Building the Kantorovich potential of three electrons on 6 sites of a square lattice

A finite lattice model has three electrons, at most one per site. The sites are A (0,0), B (1,0), C (2,0), D (4,0), E (3,1), F (4,1):

  A B C   D
        E F

The gate-screened pair energy 120(1/r − 1/√(r² + 9)) is rounded to w = 82, 49, 27, 22, 12, 10, 6, 6 at squared distances r² = 1, 2, 4, 5, 9, 10, 16, 17. The mean occupations are ρ = A 0.3, B 0.75, C 0.95, D 0.35, E 0.3, F 0.35. A plan is a mixture of configurations (lists of occupied sites) with these means, and V is the least mean repulsion of any plan. No quantum state with these occupations has less.

The pair energies are
   B  C  D  E  F
A 82 27  6 10  6
B    82 12 22 10
C       27 49 22
D          49 82
E             82

Given any potential u on the sites, call a configuration's repulsion minus its sum of u its net energy. If c is the lowest of the 20 net energies, averaging gives V ≥ c + Σ u_i ρ_i. Start from u = 0. The lowest configuration is ACF, so V ≥ c = 27 + 6 + 22 = 55.

If every lowest configuration has at most k electrons in a set S, but ρ(S) > k, raising u on S by δ gains δ(ρ(S) − k), until a fuller configuration ties. Each step scans many sets for an S with a large gain. It lists the configurations that are lowest, then one that ties with them soonest and its present net energy.
1. S = BC has ρ = 1.7 but gets 1 from ACF. BCF has 2 there, at 114, so δ = 59. Now u = (0, 59, 59, 0, 0, 0), c = −4, V ≥ 96.3.
2. S = ABE has ρ = 1.35 but gets 1 from ACF, BCF. BDE has 2 there, at 83 − 59 = 24, so δ = 28. Now u = (28, 87, 59, 0, 28, 0), c = −32, V ≥ 106.1.
3. S = ABCD has ρ = 2.35 but gets 2 from ACF, BCF, BDE. ACD has 3 there, at 60 − 28 − 59 = −27, so δ = 5. Now u = (33, 92, 64, 5, 28, 0), c = −42, V ≥ 107.85.
4. S = ABCE has ρ = 2.3 but gets 2 from ACD, ACF, BCF, BDE. ABE has 3 there, at 114 − 33 − 92 − 28 = −39, so δ = 3. Now u = (36, 95, 67, 5, 31, 0), c = −48, V ≥ 108.75.
5. S = BCD has ρ = 2.05 but gets at most 2 from ABE, ACD, ACE, ACF, BCF, BDE. BCD has 3 there, at 121 − 95 − 67 − 5 = −46, so δ = 2. Now u = (36, 97, 69, 7, 31, 0), c = −52, V ≥ 108.85.
6. S = ABCE has ρ = 2.3 but gets 2 from ACD, BCD, BCF, BDE. ABE has 3 there, at 114 − 36 − 97 − 31 = −50, so δ = 2. Now u = (38, 99, 71, 7, 33, 0), c = −56, V ≥ 109.45.

The lowest configurations can now be mixed into ρ, and such a plan attains the bound:
probability | configuration | repulsion | sum of u
0.35 | BCD | 82 + 12 + 27 = 121 | 177
0.35 | BCF | 82 + 10 + 22 = 114 | 170
0.25 | ACE | 27 + 10 + 49 = 86 | 142
0.05 | ABE | 82 + 10 + 22 = 114 | 170
Hence V = 0.35·121 + 0.35·114 + 0.25·86 + 0.05·114 = 109.45, which is 42.06 below the mean field, Σ_{i<j} w_ij ρ_i ρ_j ≈ 151.51. Relative to that 42.06, the gap was 129% initially, 31% after step 1, 3.8% after step 3 and 1.4% after step 5.

An error in the potential leaves the bound valid, at this price:
change | a lowest configuration | change in c | change in Σ u_i ρ_i | loss
u_C + 5 | ACD | −5 | 4.75 | 0.25
u_C − 5 | ABE | 0 | −4.75 | 4.75
u_B + 5 | ABE | −5 | 3.75 | 1.25
u_B − 5 | ACD | 0 | −3.75 | 3.75
u_D + 5 | ACD | −5 | 1.75 | 3.25
u_D − 5 | ABE | 0 | −1.75 | 1.75
u_F + 5 | BCF | −5 | 1.75 | 3.25
u_F − 5 | ABE | 0 | −1.75 | 1.75